Lower bounds from spin-reflection positivity for 2-vinylnaphthalene in the Pariser–Parr–Pople model

The molecule is C₁₂H₁₀, with the SMILES C=Cc1ccc2ccccc2c1. Its 12 carbons, numbered in that order, have one π orbital each, and the 13 bonds are 1–2–…–12, 3–12 and 6–11. The Hamiltonian is H = −Σ tᵢⱼhᵢⱼ + U Σ nᵢ↑nᵢ↓ + Σ Vᵢⱼ(nᵢ − 1)(nⱼ − 1), where hᵢⱼ = Σσ (c†ᵢσ cⱼσ + h.c.) hops along a bond. The hopping tᵢⱼ is 2.6 eV on 1–2, 2.2 eV on 2–3, and 2.4 eV on the other bonds, with U = 11.13 eV. The geometry is idealized as flat, with bonds of 1.4 Å, regular rings, radial bonds from the rings and 120° angles in the chains; 1–2–3–12 is trans. The last sum has each pair of atoms once. At r Å apart, Vᵢⱼ is the Mataga–Nishimoto form U/(1 + Ur/14.4) rounded to 0.01 eV, which at the shortest distances gives 5.35 eV at 1.40 Å, 3.87 eV at 2.425 Å and 3.52 eV at 2.80 Å.

E(M) is the lowest energy of this finite lattice model with 12 π electrons and Sᶻ = M, that is, with total spin at least M. We certify these energies and the spin gap.

Bounds are rounded outwards (lower ones down, upper ones up), unless marked ≈. Differences and percentages come from the printed numbers, and errors marked < are rounded up.

Atoms 1, 3, 5, 7, 9 and 11 form one sublattice, against six in the other, and we start from half the difference, M = 0. Exchange particles and holes for the down spins, with a sign on one sublattice. A state becomes a 924×924 matrix W, indexed by the occupations a of six up electrons and b of six down holes. H acts as L(W) = TW + WT + D∘W, where T is the spinless hopping, ∘ multiplies entries, and D(a, b) = ½Σᵢⱼ Vᵢⱼ(aᵢ − bᵢ)(aⱼ − bⱼ) with Vᵢᵢ = 11.13 eV. Moving one electron from atom 1 to 2 costs D = 11.13 − 5.35 = 5.78 eV. The matrix V has no eigenvalue below 4.46 eV, so the cross term −a·Vb is minus a Gram matrix.

Replacing a Hermitian W by |W| can't raise that term and changes no other, so some lowest state has W₀ ⪰ 0 (Lieb). If W ≻ 0 and L(W) ⪰ eW, then E(0) tr(W₀W) = tr(W₀L(W)) ≥ e tr(W₀W). This matrix form of Barta's bound needs only 924×924 factorizations for 853,776 amplitudes. The Hückel levels are ±5.607, ±4.324, ±3.253, ±2.907, ±1.982 and ±1.367 eV. W = 1 has L(W) = 2T, so the lowest six give e ≈ 2×(−19.440) = −38.880 eV. The best determinant found gives −21.11800 eV and a converged Lanczos vector −23.97700 eV. Errors below are measured from the latter, as shares of the correlation energy between the two, 2.85900 eV.

The matrix exp(−βT) is a projected spin-density-wave state, and multiplying its entries by exp(−gD), a Jastrow factor, keeps it positive (β and g are in 1/eV). With tr W² = 1 and δ = 10⁻⁷ added to the diagonal, the largest e and the Rayleigh quotient bracket E(0) (a dash is below −100):

β | g = 0 | g = 0.02 | g = 0.05 | g = 0.07 | g = 0.1
0.15 | [−28.3, −16.9] | [−29.0, −15.9] | [−30.1, −14.3] | [−30.7, −13.2] | [−31.7, −11.6]
0.3 | [−84, −21.5] | [−32.7, −21.5] | [−26.2, −20.7] | [−26.9, −19.9] | [−28.0, −18.4]
0.4 | [–, −22.1] | [−69, −22.5] | [−25.4, −22.5] | [−25.6, −22.0] | [−26.7, −20.9]
0.7 | [–, −21.4] | [–, −22.6] | [−46, −23.58] | [−31.3, −23.77] | [−29.3, −23.41]
1.5 | [–, −20.7] | [–, −22.0] | [−88, −23.26] | [−69, −23.64] | [−53, −23.60]
3 | [–, −20.7] | [–, −21.9] | [–, −23.22] | [–, −23.61] | [–, −23.58]

The best lower bound here, at β = 0.4 and g = 0.05, errs by 50%, and the best upper bound, at β = 0.7 and g = 0.07, by 7.2%. Lanczos vectors grown from W = 1 needn't be positive, so δ is tuned for their lower bounds.

steps | least eigenvalue of W | δ | E(0) ≥ | error | E(0) ≤ | error
4 | −0.04 | 0.1 | −30.96 | 244% | −18.564 | 189%
8 | −0.01 | 0.1 | −27.43 | 121% | −23.377 | 21%
12 | −0.002 | 0.03 | −28.89 | 172% | −23.956 | 0.73%
16 | −3×10⁻⁴ | 0.001 | −26.35 | 83% | −23.97638 | 0.022%
24 | −10⁻⁵ | 10⁻⁴ | −24.24 | 9.2% | −23.97699 | 0.00035%
32 | −10⁻⁶ | 10⁻⁵ | −23.999 | 0.77% | −23.97700 | <0.0004%

After 82 Lanczos steps, W's eigenvalues begin 0.862, 0.252, 0.211, 0.170 and 0.138, and four of the 924 are below 10⁻⁷. With δ = 10⁻⁹ it proves −23.97701 ≤ E(0) ≤ −23.97700 eV, in 13 s. Other sectors go the same way.

M | size of W | free electrons | E(M) ≥ | E(M) ≤ | E(M) − E(M − 1)
0 | 924 | −38.880 | −23.9771 | −23.9770 | –
1 | 792 | −36.146 | −22.0754 | −22.0753 | [1.9016, 1.9018]
2 | 495 | −32.182 | −19.3861 | −19.3860 | [2.6892, 2.6894]
3 | 220 | −26.368 | −15.8312 | −15.8311 | [3.5548, 3.5550]
4 | 66 | −19.862 | −11.6303 | −11.6302 | [4.2008, 4.2010]
5 | 12 | −11.214 | −6.4501 | −6.4500 | [5.1801, 5.1803]
6 | 1 | 0.000 | 0.0000 | 0.0000 | [6.4500, 6.4501]

So the ground state is a singlet, and the lowest state of higher spin is 1.9016 to 1.9018 eV above it, against 2.734 eV for free electrons.